The transverse-field Ising model on a 16-site fragment of the triangular lattice, at Γ = 2

With Pauli matrices on 16 sites, H = C − Γ Σ Xᵢ and C = Σ J ZᵢZⱼ over 27 bonds:
J = 1 on the path 4–5–…–8, the path 9–10–…–13, 1–2, 1–4, 2–4, 2–5, 3–7, 3–8, 4–10, 4–11, 5–11, 5–12, 6–12, 6–13, 7–13, 9–14, 10–14, 12–15, 13–15, 13–16, 15–16
Bound the lowest energy E₀.

Bounds are rounded outwards (lower ones down, upper ones up), and the values g(b) are rounded down before they are summed. Errors come from the printed bounds.

C is least, −13, in 18 configurations, such as {2,3,4,6,8,9,11,13,14,15} down, which frustrates 2–4, 3–8, 4–11, 5–12, 6–13, 9–14, 13–15. So −13 − 16×2 = −45 ≤ E₀ ≤ −32, the energy with every X = 1. Give each site half of its bonds' energy, of size at most ½Σ|J|. Xᵢ anticommutes with that, so E₀ ≥ −6×√(2² + 1²) − 2×√(2² + 1.5²) − 4×√(2² + 2²) − 4×√(2² + 2.5²) ≥ −42.537. That ignores frustration. Sharing out only 0.6C, and bounding the rest by C's minimum, E₀ ≥ −0.4×13 − 6×√(2² + 0.6²) − 2×√(2² + 0.9²) − 4×√(2² + 1.2²) − 4×√(2² + 1.5²) ≥ −41.445.

No off-diagonal element is positive, so E₀ ≥ min Hψ/ψ over configurations, for any ψ > 0 (Barta). Take ψ = r^(C/2) with r = 0.822. If flipping site i raises C by 2bᵢ, then Hψ/ψ = Σ g(bᵢ) with g(b) = −b/2 − 2×0.822ᵇ, which is at least −3.251 at b = 5, −2.914 at 4, −2.611 at 3, −2.352 at 2, −2.144 at 1, −2 at 0, −1.934 at −1, −1.96 at −2, −2.101 at −3, −2.381 at −4, −2.83 at −5. The worst configuration at 9 of the 20 values of C:
C | configurations | down spins of the worst | Hψ/ψ
−13 | 18 | {2,3,4,6,8,9,11,13,14,15} | 2g(4) + 2g(3) + 4g(2) + 4g(1) + 4g(0) ≥ −37.034
−11 | 378 | {2,3,4,6,8,9,11,13,14} | 2g(4) + 2g(3) + 3g(2) + 3g(1) + 5g(0) + g(−1) ≥ −36.472
−9 | 2172 | {1,3,5,10,13} | 2g(5) + g(4) + 2g(2) + 2g(1) + 7g(0) + 2g(−1) ≥ −36.276
−1 | 10,392 | {1,5,10,15} | g(5) + g(4) + g(3) + g(2) + 2g(1) + 4g(0) + g(−1) + 3g(−2) + g(−3) + g(−4) ≥ −35.712
7 | 3440 | {2…6,8…13,15} | g(4) + 3g(2) + 3g(0) + 3g(−1) + 2g(−2) + g(−3) + g(−4) + 2g(−5) ≥ −35.834
13 | 712 | {4,9} | g(5) + g(2) + 3g(0) + g(−1) + 4g(−2) + 2g(−3) + 2g(−4) + 2g(−5) ≥ −36.001
19 | 98 | {3,9} | 2g(2) + 2g(0) + 4g(−2) + 2g(−3) + 2g(−4) + 4g(−5) ≥ −36.828
23 | 20 | {3} | g(2) + g(0) + 5g(−2) + 2g(−3) + 3g(−4) + 4g(−5) ≥ −36.817
27 | 2 | {} | 6g(−2) + 2g(−3) + 4g(−4) + 4g(−5) ≥ −36.806
The other 11 values of C give at least −36.338, so Barta's bound is E₀ ≥ −37.034.

The eigenvector certifies −34.61814 ≤ E₀ ≤ −34.61813. It has mean X ≈ 0.93, and weight ≈ 0.0046 on the 18 minima of C. Optimized Barta and Rayleigh bounds, with sizes counted after symmetry, and errors from that upper end relative to the 2.61813 that it gains below −32:
  log ψ ∝ C (1 parameter, 0.1 s): −37.003 (91%) and −34.570 (1.8%)
  a weight per bond (13 parameters, 0.5 s): −36.134 (58%) and −34.578 (1.5%)
  + ZᵢZⱼ at distance 2 (27 parameters, 2 s): −34.987 (14%) and −34.6152 (0.11%)
  + all ZᵢZⱼ (50 parameters, 4 s): −34.861 (9.3%) and −34.6171 (0.039%)
  + any function of each bᵢ (61 parameters, 6 s): −34.704 (3.3%) and −34.6179 (<0.01%)
Minimizing ⟨H⟩ subject only to ⟨O†O⟩ ≥ 0 needs no enumeration. It gives −34.765 (5.6%; 157 moments) with O spanned by 1 and single Paulis and −34.765 (5.6%; 426 moments, 0.1 s) with bond ZZ too.

The two simple lower bounds at other fields, each retuned, with wC shared out among the sites and the rest bounded by C's minimum:
Γ | w | anticommutation ≥ | r | Barta ≥ | E₀ ≤
0.25 | 0.1 | −16.60 | 0.544 | −14.97 | −13.96
1 | 0.3 | −27.23 | 0.729 | −23.39 | −20.47
3 | 0.9 | −55.67 | 0.8674 | −51.76 | −49.87
10 | 1 | −162.55 | 0.9533 | −161.35 | −160.63